Frenkel–Kontorova chain in the potential 1.5(1 − cos x)

An infinite classical chain has atoms at real positions xᵢ, measured as phases of the substrate (radians in H), and H = Σ [W(xᵢ₊₁ − xᵢ) + V(xᵢ)], with W(d) = (d − a)²/2 and V(x) = 1.5(1 − cos x). Bound the least energy per site, E₀, over all configurations and mean spacings, for a = 30°, 65°, 95°, 125°, 130° and 165°.

Bounds are rounded outwards (lower ones down, upper ones up). Gaps come from the printed bounds.

Give the link from x to y the energy W(y − x) + (V(x) + V(y))/2 + u(y) − u(x). For any bounded u the last two terms telescope, so the cheapest link bounds E₀ from below. The symmetry (x, y) → (−y, −x) allows an odd u, so take u = Σ bₘ sin mx, with m = 1 to n. A linear program chooses the bₘ, and interval arithmetic on a refined grid, with a bound on the curvature between its points, proves each minimum. By periodicity only |y − x − a| ≤ π matters.

For a = 30°, the trial state, from a search of periodic ones, has every x = 0°. It gives E₀ ≤ 0.13708, while states with mean steps of 51.4° and 60° lie 647% and 758% higher (such comparisons use unrounded energies, and omit rivals with periods over 7 sites, which can lie closer or slightly lower). With u = 0 a cheapest link runs from about −11° to 11°, and changes sin x by 0.38, which a chain cannot do on average. Percentages are relative to the upper bound.

n | bₘ | lower bound | gap
0 | – | 0.0373 | 73%
1 | 0.53 | 0.13706 | 0.015%

For a = 65°, the trial state has every x = 0°. It gives E₀ ≤ 0.64351, while states with mean steps of 51.4° and 60° lie 53% and 62% higher. With u = 0 a cheapest link runs from about −24° to 24°, and changes sin x by 0.81.

n | bₘ | lower bound | gap
0 | – | 0.173 | 73%
1 | 1.14 | 0.64349 | 0.0031%

For a = 95°, the trial state takes x = 0°, 29.7°, 101.8°, 258.2°, 330.3° and repeats 360° further on, a mean step of 72°. It gives E₀ ≤ 1.20810, while states with mean steps of 90° and 60° lie 0.70% and 1.4% higher. With u = 0 a cheapest link runs from about −35° to 35°, and changes sin x by 1.1.

n | bₘ | lower bound | gap
0 | – | 0.366 | 70%
1 | 0.69 | 1.014 | 16%
2 | 0.668, 0.153 | 1.1922 | 1.3%
3 | 0.6722, 0.1332, 0.0193 | 1.20289 | 0.43%
5 | not listed | 1.20530 | 0.23%
8 | not listed | 1.20682 | 0.11%

For a = 125°, the trial state takes x = 0°, 91.4°, 268.6° and repeats 360° further on, a mean step of 120°. It gives E₀ ≤ 1.27741, while states with mean steps of 102.9° and 144° lie 4.7% and 7.8% higher. With u = 0 a cheapest link runs from about −47° to 47°, and changes sin x by 1.5.

n | bₘ | lower bound | gap
0 | – | 0.623 | 51%
1 | 0.39 | 1.160 | 9.2%
2 | 0.342, 0.094 | 1.27652 | 0.070%

For a = 130°, the trial state takes x = 91.4°, 268.6°, 360° and repeats 360° further on, a mean step of 120°. It gives E₀ ≤ 1.28883, while states with mean steps of 144° and 102.9° lie 4.9% and 6.7% higher. With u = 0 a cheapest link runs from about −49° to 49°, and changes sin x by 1.5.

n | bₘ | lower bound | gap
0 | – | 0.671 | 48%
1 | 0.35 | 1.174 | 8.9%
2 | 0.30, 0.09 | 1.27934 | 0.74%
3 | 0.335, 0.068, 0.038 | 1.28657 | 0.18%

For a = 165°, the trial state takes x = 69.8°, 290.2° and repeats 360° further on, a mean step of 180°. It gives E₀ ≤ 1.26492, while states with mean steps of 154.3° and 144° lie 6.1% and 9.8% higher. With u = 0 a cheapest link runs from about −63° to 63°, and changes sin x by 1.8.

n | bₘ | lower bound | gap
0 | – | 1.050 | 17%
1 | 0.099 | 1.2256 | 3.1%
2 | 0.03, 0.10 | 1.25759 | 0.58%
3 | 0.0196, 0.1325, 0.0244 | 1.26489 | 0.0024%

The lower bounds took 4 s.